Magnetization steps of spins 3/2 on a 10-site fragment of the simple cubic lattice

All 10 sites have spin s = 3/2. H = Σ J Sᵢ·Sⱼ over 12 bonds:
J = 1 on 1–2, 1–6, 2–3, 2–4, 2–7, 3–8, 4–9, 5–7, 5–10, 6–7, 7–8, 7–9
Bound the lowest energy E(S) of each total spin. With M the total Sᶻ, which M are provably the ground state's in H − hM?

Bounds on E(S) are rounded outwards (lower ones down, upper ones up), and the largest ε is rounded up. Gaps, steps and percentages come from the printed numbers.

The polarized state has E(15) = 12×2.25 = 27. A magnon Σ uᵢS⁻ᵢ lowers this by ε if εuᵢ = Σⱼ J sⱼ(uᵢ − uⱼ). Here Σⱼ J sⱼ is 3 on {1,3,4,5,6,8,9}, 6 on {2}, 7.5 on {7} and 1.5 on {10}, which leads to ε(ε − 3/2)²(ε − 3)(ε − 9/2)²(ε⁴ − 21ε³ + (567/4)ε² − (1323/4)ε + 1215/8) = 0. The largest ε is the top root of ε⁴ − 21ε³ + (567/4)ε² − (1323/4)ε + 1215/8, just under 9.8998. With each spin split into 2s spins 1/2, magnons are bosons whose hard cores and SᶻSᶻ repulsion (J > 0) only raise the energy, so E(15 − k) ≥ 27 − 9.8998k, and ε is the saturation field.

For S = 12, split H − 7.75M into solvable pieces, whose minima add up to a lower bound. S(A) sums the spins on the sites A, and a ⊗ b → c gives the sizes of two spins and of their sum. M′ is a piece's own M:
  S₁·S₆ − 3M′ is least at 3/2 ⊗ 3/2 → 2: −0.75 − 3×2 = −6.75; likewise S₃·S₈ and S₄·S₉
  0.6 S₂·S₇ − 0.75M′ is least at 3/2 ⊗ 3/2 → 1: 0.6×(−2.75) − 0.75×1 = −2.4
  S₅·S₁₀ − 3M′ is least at 3/2 ⊗ 3/2 → 2: −0.75 − 3×2 = −6.75
  0.3 S₂·S(1,3) − 1.25M′ is least at 3/2 ⊗ 3 → 7/2: 0.3×0 − 1.25×(7/2) = −4.375; likewise S₂·S(1,4) and S₂·S(3,4)
  0.4 S₂·S(1,3,4) − 2.25M′ is least at 3/2 ⊗ 9/2 → 5: 0.4×0.75 − 2.25×5 = −10.95
  0.1 S₇·S(2,5) − 0.25M′ is least at 3/2 ⊗ 3 → 3/2: 0.1×(−6) − 0.25×(3/2) = −0.975
  0.1 S₇·S(2,6) − 0.25M′ is least at 3/2 ⊗ 3 → 3/2: 0.1×(−6) − 0.25×(3/2) = −0.975; likewise S₇·S(2,8) and S₇·S(2,9)
  0.3 S₇·S(5,6,8) − 1.5M′ is least at 3/2 ⊗ 9/2 → 4: 0.3×(−4.25) − 1.5×4 = −7.275; likewise S₇·S(5,6,9) and S₇·S(5,8,9)
  0.3 S₇·S(6,8,9) − 1.5M′ is least at 3/2 ⊗ 9/2 → 4: 0.3×(−4.25) − 1.5×4 = −7.275
Bonds in several pieces get their full J: 0.4 + 2×0.3 = 1 on 1–2; 0.6 + 4×0.1 = 1 on 2–7; 3×0.3 + 0.1 = 1 on 5–7, 6–7 (and bonds equivalent by symmetry). The pieces' fields total 3 + 2.25 + 2×1.25 = 7.75 on 1, 3, 4; 2.25 + 3×1.25 + 0.75 + 4×0.25 = 7.75 on 2; 3 + 3×1.5 + 0.25 = 7.75 on 5, 6, 8, 9; 4×1.5 + 0.75 + 4×0.25 = 7.75 on 7; 3 on 10. The field missing on single spins costs at most 4.75×(3/2) = 7.125. The sum is −3×6.75 − 2.4 − 6.75 − 3×4.375 − 10.95 − 0.975 − 3×0.975 − 3×7.275 − 7.275 − 7.125 = −93.6, so at M = S, E(S) ≥ −93.6 + 7.75S.

A moment bound minimizes ⟨H⟩ requiring only ⟨O†O⟩ ≥ 0 for spin polynomials O of a given degree (at degree 3, scalars and vectors on connected sites), and that S² acts as S(S+1) in the moments used. From degree 2 it also uses two facts about a sector's lowest state: ⟨[H, Sᵢ·Sⱼ×Sₖ]⟩ = 0, and ⟨[O, [H, O]]⟩ ≥ 0 for O = Σ c Sᵢ·Sⱼ. At S = 12 the sizes are 18 (<0.1 s), 281 (0.2 s) and 824 (0.8 s) moments. Certified bounds on E(S), with the pieces retuned for each S:
S | multiplets | magnons ≥ | pieces ≥ | degree 1 ≥ | degree 2 ≥ | degree 3 ≥ | trial ≤
14 | 9 | 17.100 | 16.800 | −3.366 | 17.045 | 17.100 | 17.101
13 | 45 | 7.200 | 7.768 | −9.961 | 8.227 | 8.357 | 8.359
12 | 165 | −2.700 | −0.558 | −15.668 | 0.612 | 0.834 | 0.842
11 | 485 | −12.600 | −7.563 | −20.642 | −5.636 | −5.364 | −5.350
10 | 1197 | −22.499 | −14.000 | −25.007 | −10.784 | −10.489 | −10.460
9 | 2553 | −32.399 | −19.579 | −28.848 | −15.083 | −14.768 | −14.712
8 | 4785 | −42.299 | −23.717 | −32.220 | −18.751 | −18.421 | −18.338
7 | 7965 | −52.199 | −26.875 | −35.158 | −21.919 | −21.586 | −21.492
6 | 11,845 | −62.099 | −29.000 | −37.687 | −24.644 | −24.325 | −24.232
5 | 15,753 | −71.998 | −31.000 | −39.823 | −26.954 | −26.662 | −26.574
4 | 18,657 | −81.898 | −32.500 | −41.579 | −28.862 | −28.609 | −28.529
3 | 19,425 | −91.798 | −33.643 | −42.965 | −30.373 | −30.168 | −30.100
2 | 17,225 | −101.698 | −34.500 | −43.991 | −31.488 | −31.337 | −31.283
1 | 11,925 | −111.598 | −34.500 | −44.666 | −32.206 | −32.107 | −32.072
0 | 4269 | −121.497 | −34.500 | −45.001 | −32.543 | −32.471 | −32.465

Relative to the spectrum's width, about 27 + 32.465 = 59.465, the worst gaps to the trial energies are 150% for magnons (at S = 0), 9.1% for pieces (at S = 7), 34% for degree 1 (at S = 14), 0.72% for degree 2 (at S = 7) and 0.16% for degree 3 (at S = 7).

M = S is lowest wherever its trial energy − hS is below the lower bound − hS′ of every other spin S′. That proves these steps below saturation:
  M = 0 between h = 0 and −32.107 + 32.465 = 0.358
  M = 1 between h = −32.072 + 32.471 = 0.399 and −31.337 + 32.072 = 0.735
  M = 2 between h = −31.283 + 32.107 = 0.824 and −30.168 + 31.283 = 1.115
  M = 3 between h = −30.1 + 31.337 = 1.237 and −28.609 + 30.1 = 1.491
  M = 4 between h = −28.529 + 30.168 = 1.639 and −26.662 + 28.529 = 1.867
  M = 5 between h = −26.574 + 28.609 = 2.035 and −24.325 + 26.574 = 2.249
  M = 6 between h = −24.232 + 26.662 = 2.43 and −21.586 + 24.232 = 2.646
  M = 7 between h = −21.492 + 24.325 = 2.833 and −18.421 + 21.492 = 3.071
  M = 8 between h = −18.338 + 21.586 = 3.248 and −14.768 + 18.338 = 3.57
  M = 9 between h = −14.712 + 18.421 = 3.709 and −10.489 + 14.712 = 4.223
  M = 10 between h = −10.46 + 14.768 = 4.308 and −5.364 + 10.46 = 5.096
  M = 11 between h = −5.35 + 10.489 = 5.139 and 0.834 + 5.35 = 6.184
  M = 12 between h = 0.842 + 5.364 = 6.206 and 8.357 − 0.842 = 7.515
  M = 13 between h = 8.359 − 0.834 = 7.525 and 17.1 − 8.359 = 8.741
  M = 14 between h = 17.101 − 8.357 = 8.744 and 27 − 17.101 = 9.899
The widest of these, at 4/5 of the full M, spans 13% of the saturation field. The graph is bipartite, so Lieb–Mattis gives S = 0 at h = 0 without any numerics.